A correlation in the Ising antiferromagnet on the stacked square–octagon lattice

The infinite stacked square–octagon lattice has sites A, B, C and D in each cell (x,y,z). The bonds are A–A(0,0,1), A–B, A–C, A–D(0,−1,0), B–B(0,0,1), B–C(−1,0,0), B–D, C–C(0,0,1), C–D, D–D(0,0,1) and their translates, where a bare letter means cell 0. Each site has a spin + or −, and δᵢⱼ is 1 for equal spins and 0 otherwise. The Boltzmann weight has a factor (2/3)^δᵢⱼ for each bond. Up to a shift of the energy's zero, that is H = −ΣJσᵢσⱼ with βJ = −0.203. Bound ⟨δᵢⱼ⟩ on sites B and B(0,0,1), averaged over the lattice's symmetries, in any periodic Gibbs state.

Bounds are rounded outwards (lower ones down, upper ones up), and the gaps between them come from the printed numbers.

Averaging over lattice symmetries and reversing all spins keeps a state Gibbs. In a Gibbs state any finite set of free sites has Boltzmann probabilities given its boundary (the Dobrushin–Lanford–Ruelle equations), but the boundary's distribution is unknown. So any quantity's average lies between its least and greatest conditional mean, and terms that average to zero by symmetry may be added to it first. The tables give these conditional means, with one boundary state for each distinct row of means, and in each ⟨X⟩ is the wanted average.

Let site 0 = A be free, with the boundary 1 = A(0,0,1), 2 = A(0,0,−1), 3 = B, 4 = C, 5 = D(0,−1,0). Take X = (δ₀₁ + δ₀₂)/2.
boundary | odds +:− | X
+++++ | 32:243 | 32/275
++++− | 8:27 | 8/35
+++−− | 2:3 | 2/5
++−−− | 3:2 | 3/5
+−+++ | 8:27 | 1/2
X is least at +++++, so ⟨X⟩ ≥ 32/275. X is greatest at ++−−−, so ⟨X⟩ ≤ 3/5.

Let sites 0 = A and 1 = A(0,0,1) be free, with the boundary 2 = A(0,0,−1), 3 = B, 4 = C, 5 = D(0,−1,0), 6 = A(0,0,2), 7 = B(0,0,1), 8 = C(0,0,1), 9 = D(0,−1,1). Take X = δ₀₁, Y = (δ₀₂ + δ₁₆)/2 and V = (δ₀₂ + δ₁₆ + δ₃₇ + δ₄₈ + δ₅₉)/5. By symmetry ⟨X⟩ = ⟨Y⟩ and ⟨X⟩ = ⟨V⟩.
boundary | odds ++:+−:−+:−− | X | Y | V | X + (1/5)(X − Y) + (2/7)(X − V) | X − (5/14)(X − Y) + (3/19)(X − V)
++++++++ | 256:1944:1944:6561 | 0.637 | 0.206 | 0.682 | 0.710 | 0.476
+++++++− | 64:216:486:729 | 61/115 | 83/299 | 0.511 | 0.587 | 0.443
++++++−− | 32:48:243:162 | 2/5 | 71/194 | 168/485 | 0.422 | 0.396
+++++−−− | 96:64:729:216 | 24/85 | 197/442 | 0.178 | 0.279 | 0.357
++++−+++ | 64:216:486:729 | 61/115 | 245/598 | 0.764 | 0.488 | 0.450
++++−++− | 32:48:243:162 | 2/5 | 29/97 | 252/485 | 0.386 | 0.345
++++−+−− | 96:64:729:216 | 24/85 | 44/221 | 0.280 | 0.300 | 0.253
++++−−−− | 864:256:6561:864 | 0.20222 | 0.13107 | 0.05243 | 0.25925 | 0.200
+++−+++− | 16:54:54:81 | 97/205 | 14/41 | 151/205 | 0.424 | 0.385
+++−++−+ | 16:54:54:81 | 97/205 | 14/41 | 69/205 | 0.539 | 0.448
+++−++−− | 8:12:27:18 | 2/5 | 11/26 | 37/65 | 0.347 | 0.382
+++−+−−+ | 8:12:27:18 | 2/5 | 11/26 | 11/65 | 0.461 | 0.445
+++−+−−− | 24:16:81:24 | 48/145 | 1/2 | 2/5 | 0.278 | 0.380
+++−−+++ | 16:54:54:81 | 97/205 | 1/2 | 3/5 | 0.432 | 0.463
+++−−++− | 8:12:27:18 | 2/5 | 5/13 | 49/65 | 0.302 | 0.339
+++−−+−+ | 8:12:27:18 | 2/5 | 5/13 | 23/65 | 0.416 | 0.402
+++−−+−− | 24:16:81:24 | 48/145 | 8/29 | 74/145 | 0.291 | 0.283
+++−−−−+ | 24:16:81:24 | 48/145 | 8/29 | 16/145 | 0.405 | 0.346
++−−++−− | 2:3:3:2 | 2/5 | 1/2 | 4/5 | 0.266 | 0.373
++−−+−+− | 2:3:3:2 | 2/5 | 1/2 | 2/5 | 0.380 | 0.436
++−−+−−− | 18:12:27:8 | 2/5 | 15/26 | 41/65 | 0.299 | 0.427
++−−−+++ | 8:27:12:18 | 2/5 | 8/13 | 29/65 | 0.344 | 0.470
++−−−++− | 2:3:3:2 | 2/5 | 1/2 | 3/5 | 0.323 | 0.404
++−−−−++ | 2:3:3:2 | 2/5 | 1/2 | 1/5 | 0.437 | 0.467
+−−−+−−− | 81:54:54:16 | 97/205 | 27/41 | 177/205 | 0.325 | 0.4778
+−−−−+++ | 24:81:16:24 | 48/145 | 21/29 | 42/145 | 0.264 | 3687/7714
X + (1/5)(X − Y) + (2/7)(X − V) is least at ++++−−−−, so ⟨X⟩ ≥ 0.2592. X − (5/14)(X − Y) + (3/19)(X − V) is greatest at +−−−−+++, so ⟨X⟩ ≤ 3687/7714.

Using every such identity gives a linear program for the boundary states' probabilities. Each row below adds one set of free sites, which replaces any that it contains. Gaps are relative to |⟨δᵢⱼ⟩ − 1/2|, the distance from random states, which is 0.116 at the Monte Carlo estimate ⟨δᵢⱼ⟩ ≈ 0.384.
region added | unknowns | ⟨δᵢⱼ⟩ ≥ | ⟨δᵢⱼ⟩ ≤ | gap | time
each single site | 9 | 0.116 | 0.600 | 417% | 0.02 s
A, A(0,0,1) | 48 | 0.267 | 0.477 | 181% | 0.03 s
D(0,−1,0), A | 82 | 0.271 | 0.467 | 169% | 0.06 s
A, B | 130 | 0.277 | 0.457 | 155% | 0.1 s
D(0,−1,0), A, A(0,0,1) | 336 | 0.296 | 0.447 | 130% | 0.2 s
A, B, A(0,0,1) | 800 | 0.321 | 0.429 | 93% | 2 s
A, B, C, A(0,0,1) | 864 | 0.323 | 0.427 | 90% | 2 s
A, A(0,0,1), B(0,0,1), C(0,0,1), A(0,0,2) | 912 | 0.323 | 0.421 | 84% | 3 s
A, D(0,−1,1), A(0,0,1), B(0,0,1), C(0,0,1), A(0,0,2) | 1,168 | 0.323 | 0.421 | 84% | 6 s

In row 6, the range is [0.212, 0.608] from one region and its own symmetries alone, the same with identities between single sites and [0.318, 0.439] with some of those between pairs. The largest shifts, in total variation, that each neighbour alone can cause in a site's distribution sum to as much as 5×1/5 = 1.00, so Dobrushin's criterion does not apply. With the weight (2/3)^(δᵢⱼ) changed to w^(δᵢⱼ), row 6 gives [0.009, 0.463] at w = 1/3, [0.095, 0.426] at w = 1/2, [0.430, 0.452] at w = 4/5 and [0.462, 0.470] at w = 7/8.